BHe⁶⁺ at a bond length of 0.8, lowest π state: bounding the electron's mean position along the axis from both sides by a moment bootstrap

An electron moves around two fixed nuclei on the z axis: A, of charge 5, at z = −0.4, and B, of charge 2, at z = 0.4. The boron nucleus is A, not B. The electron's distances are a from A and b from B. E is the lowest level with angular momentum 1 about the z axis. In atomic units, without the constant Coulomb energy between A and B,
  H = −∇²/2 + V, with V = −5/a − 2/b.
Take it as known from a trial state that E ≤ −5.07859. The trial state's other means are not bounds, however. The task is to bound the electron's mean position along the axis in the exact state, without a basis set.

The configurations are |a − b| ≤ 0.8 ≤ a + b. Let c = (a² + b² − 0.64)/(2ab), the cosine of the angle between the directions to A and B. The lowest state is unique and has no nodes beyond those that its symmetry forces, so it is χ times a function of a and b, where χ = x + iy. As ∇²χ = 0, ∇²(χf) = χΔf, where Δf = ∇²f + 2∇χ·∇f/χ. Then
  |∇a|² = 1, |∇b|² = 1, ∇a·∇b = c, Δa = 4/a, Δb = 4/b.
The quantity to bound is the mean of O = 5a²/8 − 5b²/8. In the trial state, which comes from a large variational calculation, this mean is about −0.243 (computed).

Let ψ be the lowest state, ⟨X⟩ the mean of X with weight |ψ|², and g = ∇ ln(ψ/χ). For any function f, ⟨f(H − E)⟩ = 0, which after integrating by parts reads
  ⟨f|g|²/2 + f(V − E) − Δf/4⟩ = 0.
For any vector field Y, integrating by parts gives
  ⟨Y·g + div Y/2⟩ = 0,
where div includes the weight |χ|², so that div(h∇v) = ∇h·∇v + hΔv. Here Y and ∇f must stay bounded near the charges, have no jumps, and grow at most like a power, so that no boundary term is left. The bootstrap keeps a few of these identities, forgets that they come from a wave function, and allows any probability distribution of the configuration and of g that satisfies them. The bound is the most extreme mean of any allowed distribution. An identity that this distribution already satisfies can't improve it alone. One that it violates may not either, if other distributions tie with it. To prove a bound, add the identities with multipliers, so that f and Y become sums. Completing the square in g gives
  ⟨f(V − E) − Δf/4 + div Y/2 − |Y|²/(2f)⟩ ≤ 0, provided that f ≥ 0.
As f ≥ 0, this stays true with E raised to −5.07859. Call the function in these brackets U. Then if O + U ≥ C everywhere, ⟨O⟩ ≥ C, and if O − U ≤ C everywhere, ⟨O⟩ ≤ C. “Proved” means that this was verified rigorously for all configurations by Bernstein subdivision. Proved bounds are rounded outwards. Limits are for ε → 0⁺, and a vanishing probability can still add to a mean that is large there. The distributions are rounded, so they meet even the kept identities only to within about 3% of their terms.

Each round scans a list of 28 simple identities (27 for the upper bound) for single additions, taking each f with its matching Y. It also looks for groups, by adding all the identities up to some degree and, if they gain, dropping the least useful in turn. It sets aside additions that gain too little, are numerically doubtful, or would bring more than 6 new identities or 14 in all. Of the rest it keeps the one with the largest estimate of ln(old gap/new gap)/(n + 1), even if another has a better bound. Here n is the number of identities added, and the gap is to the trial state's mean of O. Any other additions shown are picked afterwards, and only if their bounds are worse and don't nearly tie. The tests on the distributions also come afterwards, and play no part in the choice.

First the lower bound. Start with (1), (2) and (3):
  (1) f = 1: ⟨|g|²⟩/2 − 5⟨1/a⟩ − 2⟨1/b⟩ − E = 0.
  (2) Y = ∇a: ⟨∇a·g⟩ + 2⟨1/a⟩ = 0.
  (3) Y = ∇b: ⟨∇b·g⟩ + 2⟨1/b⟩ = 0.
No bound is found with these alone, so the search first adds (4) and (5):
  (4) f = b: ⟨b|g|²⟩/2 − ⟨1/b⟩ − 2 − 5⟨b/a⟩ − E⟨b⟩ = 0.
  (5) Y = b∇a: ⟨b∇a·g⟩ + 2⟨b/a⟩ + ⟨c⟩/2 = 0.
With f = 0.216 + 1.38b and Y = (0.1 + 4b)∇a + 1.26∇b, ⟨O⟩ ≥ −0.53 is proved.
The allowed distribution with the smallest ⟨O⟩ is about this one (computed), which no wave function has:
  probability 0.51 at a = 0.71, b = 0.55 (on the side of B), with g = −2.36∇a − 1.29∇b
  probability 0.49 at a = 0.8, b = 1.6 (on the axis, on the side of A), with g = −2.68∇a − 0.52∇b
  probability 0.13ε at a = ε, b = 0.8 + ε (at A), with g = −2.5∇a − 0.955∇b

Round 1. Some of the candidate identities, tested on this distribution with E = −5.07859:
  (6) f = a: ⟨a|g|²⟩/2 − ⟨1/a⟩ − 5 − 2⟨a/b⟩ − E⟨a⟩ = 0.
    Here the left side is 3.55 − 1.46 − 5.00 − 1.81 + 3.83 ≈ −0.89.
  (7) Y = a∇a: ⟨a∇a·g⟩ + 5/2 = 0.
    Here the left side is −2.21 + 2.50 ≈ 0.29.
  (8) Y = a∇b: ⟨a∇b·g⟩ + 2⟨a/b⟩ + ⟨c⟩/2 = 0.
    Here the left side is −1.90 + 1.81 + 0.30 ≈ 0.21.
  (9) Y = b∇b: ⟨b∇b·g⟩ + 5/2 = 0.
    Here the left side is −3.01 + 2.50 ≈ −0.51.
  (10) f = ab²: ⟨ab²|g|²⟩/2 − 5⟨a⟩/2 − ⟨b²/a⟩ − 2⟨ab⟩ − 5⟨b²⟩ − ⟨bc⟩ − E⟨ab²⟩ = 0.
    Here the left side is 5.61 − 1.89 − 1.87 − 1.65 − 7.04 − 0.84 + 5.65 ≈ −2.03.
  (11) Y = ab²∇a: ⟨ab²∇a·g⟩ + 5⟨b²⟩/2 + ⟨abc⟩ = 0.
    Here the left side is −3.50 + 3.52 + 0.67 ≈ 0.69.
  (12) Y = ab²∇b: ⟨ab²∇b·g⟩ + 3⟨ab⟩ + ⟨b²c⟩/2 = 0.
    Here the left side is −3.41 + 2.48 + 0.64 ≈ −0.29.
Adding identities to those kept so far would give (computed):
  (6), (7) and (8): ⟨O⟩ ≥ −0.465
  (9): ⟨O⟩ ≥ −0.458
  (10), (11) and (12): ⟨O⟩ ≥ −0.372
  (7): ⟨O⟩ ≥ −0.501
Keep (10), (11) and (12). Leaving one of them out would give, for example (computed):
  (10) and (12) alone: no gain (meaning under about 1% of what is left to gain)
  (10) and (11) alone: ⟨O⟩ ≥ −0.507
With f = 0.282 + 0.686b + 0.002ab² and Y = (0.48 + 2b + 0.2ab²)∇a + (0.69 − 0.2ab²)∇b, ⟨O⟩ ≥ −0.379 is proved.
The allowed distribution with the smallest ⟨O⟩ is about this one (computed), which no wave function has:
  probability 0.729 at a = 0.69, b = 0.9 (on the side of A), with g = −2.66∇a − 0.64∇b
  probability 0.23 at a = 1.21, b = 1.77 (on the side of A), with g = −3.18∇a + 0.045∇b
  probability 0.031 at a = 0.89, b = 0.27 (on the side of B), with g = −2.21∇a − 1.45∇b
  probability 0.01 at a = 1, b = 0.2 (on the axis, on the side of B), with g = −2.12∇a − 1.63∇b
  probability 0.21ε at a = ε, b = 0.8 + ε (at A), with g = −2.5∇a − 0.831∇b

Round 2. Some of the candidate identities, tested on this distribution with E = −5.07859:
  (8) as above.
    Here the left side is −1.93 + 1.74 + 0.31 ≈ 0.12.
  (6) as above.
    Here the left side is 3.91 − 1.50 − 5.00 − 1.74 + 4.16 ≈ −0.17.
  (7) as above.
    Here the left side is −2.50 + 2.50 ≈ 0.00.
  (9) as above.
    Here the left side is −2.53 + 2.50 ≈ −0.03.
  (13) Y = a²∇a: ⟨a²∇a·g⟩ + 3⟨a⟩ = 0.
    Here the left side is −2.20 + 2.46 ≈ 0.26.
  (14) f = ab: ⟨ab|g|²⟩/2 − ⟨a/b⟩ − ⟨b/a⟩ − 2⟨a⟩ − 5⟨b⟩ − ⟨c⟩/2 − E⟨ab⟩ = 0.
    Here the left side is 4.57 − 0.87 − 1.47 − 1.64 − 5.37 − 0.31 + 4.85 ≈ −0.24.
  (15) Y = ab∇a: ⟨ab∇a·g⟩ + 5⟨b⟩/2 + ⟨ac⟩/2 = 0.
    Here the left side is −2.93 + 2.68 + 0.27 ≈ 0.02.
  (16) Y = ab∇b: ⟨ab∇b·g⟩ + 5⟨a⟩/2 + ⟨bc⟩/2 = 0.
    Here the left side is −2.37 + 2.05 + 0.36 ≈ 0.04.
Adding identities to those kept so far would give (computed):
  (8): ⟨O⟩ ≥ −0.328
  (13): ⟨O⟩ ≥ −0.350
  (6), (7), (8) and (9): ⟨O⟩ ≥ −0.281
  (14), (15) and (16): ⟨O⟩ ≥ −0.297
Keep (6), (7), (8) and (9). Leaving one of them out would give, for example (computed):
  (6), (7) and (8) alone: ⟨O⟩ ≥ −0.300
  (6), (8) and (9) alone: ⟨O⟩ ≥ −0.328
  (6), (7) and (9) alone: ⟨O⟩ ≥ −0.313
With f = 2.011 − 0.78a + 0.602b + 0.13ab² and Y = (4.407 − 2a + 1.9b + 0.4ab²)∇a + (1.313 + 0.5a − 0.4b − 0.008ab²)∇b, ⟨O⟩ ≥ −0.282 is proved.
One more round was tried, but did not end in a better proved bound.

Now the upper bound. Start with (1), (2) and (3).
No bound is found with these alone, so the search first adds (6) and (8).
With f = 0.61 + 0.58a and Y = 2.4∇a + (1.4a − 0.01)∇b, ⟨O⟩ ≤ 0.14 is proved.
The allowed distribution with the largest ⟨O⟩ is about this one (computed), which no wave function has:
  probability 0.76 at a = 0.57, b = 0.89 (on the side of A), with g = −2.55∇a − 0.838∇b
  probability 0.24 at a = 1.85, b = 1.05 (on the axis, on the side of B), with g = −1.43∇a − 1.53∇b
  probability 0.038ε at a = 0.8 + ε, b = ε (at B), with g = −2.23∇a − 1.03∇b

Round 1. Some of the candidate identities, tested on this distribution with E = −5.07859:
  (17) f = a²: ⟨a²|g|²⟩/2 − 5/2 − 2⟨a²/b⟩ − 5⟨a⟩ − E⟨a²⟩ = 0.
    Here the left side is 4.74 − 2.50 − 2.17 − 4.39 + 5.43 ≈ 1.11.
  (13) as above.
    Here the left side is −3.16 + 2.63 ≈ −0.53.
  (18) Y = a²∇b: ⟨a²∇b·g⟩ + 2⟨a²/b⟩ + ⟨ac⟩ = 0.
    Here the left side is −2.93 + 2.17 + 0.65 ≈ −0.11.
  (4) as above.
    Here the left side is 4.22 − 1.12 − 2.00 − 6.61 + 4.71 ≈ −0.80.
  (5) as above.
    Here the left side is −2.74 + 2.65 + 0.30 ≈ 0.21.
  (9) as above.
    Here the left side is −2.12 + 2.50 ≈ 0.38.
  (14) as above.
    Here the left side is 3.82 − 0.94 − 1.32 − 1.75 − 4.64 − 0.30 + 4.33 ≈ −0.80.
  (15) as above.
    Here the left side is −2.51 + 2.32 + 0.32 ≈ 0.13.
  (16) as above.
    Here the left side is −2.17 + 2.19 + 0.29 ≈ 0.31.
Adding identities to those kept so far would give (computed):
  (13), (17) and (18): ⟨O⟩ ≤ −0.09
  (4), (5) and (9): ⟨O⟩ ≤ 0.06
  (14), (15) and (16): ⟨O⟩ ≤ 0.10
  (5): ⟨O⟩ ≤ 0.06
Keep (13), (17) and (18). Leaving one of them out would give, for example (computed):
  (13) and (17) alone: ⟨O⟩ ≤ −0.02
With f = 1.175 − 0.06a + 0.36a² and Y = (2.95 + 0.1a²)∇a + (0.35 + 0.7a + 0.7a²)∇b, ⟨O⟩ ≤ −0.08 is proved.
The allowed distribution with the largest ⟨O⟩ is about this one (computed), which no wave function has:
  probability 0.493 at a = 0.58, b = 0.97 (on the side of A), with g = −2.37∇a − 0.786∇b
  probability 0.42 at a = 1.3, b = 1.1 (on the side of B), with g = −1.83∇a − 1.43∇b
  probability 0.046 at a = 0.52, b = 0.28 (between A and B, on the side of B), with g = −2.4∇a − 0.728∇b
  probability 0.041 at a = 0.26, b = 1.06 (on the axis, on the side of A), with g = −2.5∇a − 0.49∇b
  probability 0.065ε at a = 0.8 + ε, b = ε (at B), with g = −2.22∇a − ∇b

Round 2. Some of the candidate identities, tested on this distribution with E = −5.07859:
  (5) as above.
    Here the left side is −2.87 + 2.74 + 0.30 ≈ 0.17.
  (7) as above.
    Here the left side is −2.49 + 2.50 ≈ 0.01.
Adding identities to those kept so far would give (computed):
  (5): ⟨O⟩ ≤ −0.158
  (7): no gain
Keep (5). With f = 0.937 + 0.134a + 0.09a² and Y = (1.89 + 0.65b − 0.2a²)∇a + (0.67 + 0.3a + 0.3a²)∇b, ⟨O⟩ ≤ −0.155 is proved.
The allowed distribution with the largest ⟨O⟩ is left out, because once rounded it would make an addition that gains look useless.

Round 3. Some of the candidate identities:
  (19) f = b²: ⟨b²|g|²⟩/2 − 5/2 − 5⟨b²/a⟩ − 2⟨b⟩ − E⟨b²⟩ = 0.
  (20) Y = b²∇a: ⟨b²∇a·g⟩ + 2⟨b²/a⟩ + ⟨bc⟩ = 0.
Adding identities to those kept so far would give (computed):
  (9): ⟨O⟩ ≤ −0.166
  (7): ⟨O⟩ ≤ −0.160
  (9), (14), (15), (19) and (20): ⟨O⟩ ≤ −0.218
Keep (9), (14), (15), (19) and (20). Leaving one of them out would give, for example (computed):
  (9), (14), (19) and (20) alone: ⟨O⟩ ≤ −0.199
  (9), (15), (19) and (20) alone: ⟨O⟩ ≤ −0.210
With f = 1.2308 + 0.1665a + 0.28a² + 0.2ab − 0.44b² and Y = (2.65 + 1.07b + 0.06a² + ab − 1.5b²)∇a + (0.864 + 0.714a − 0.83b + 0.44a²)∇b, ⟨O⟩ ≤ −0.217 is proved.

Together, −0.282 ≤ ⟨O⟩ ≤ −0.217.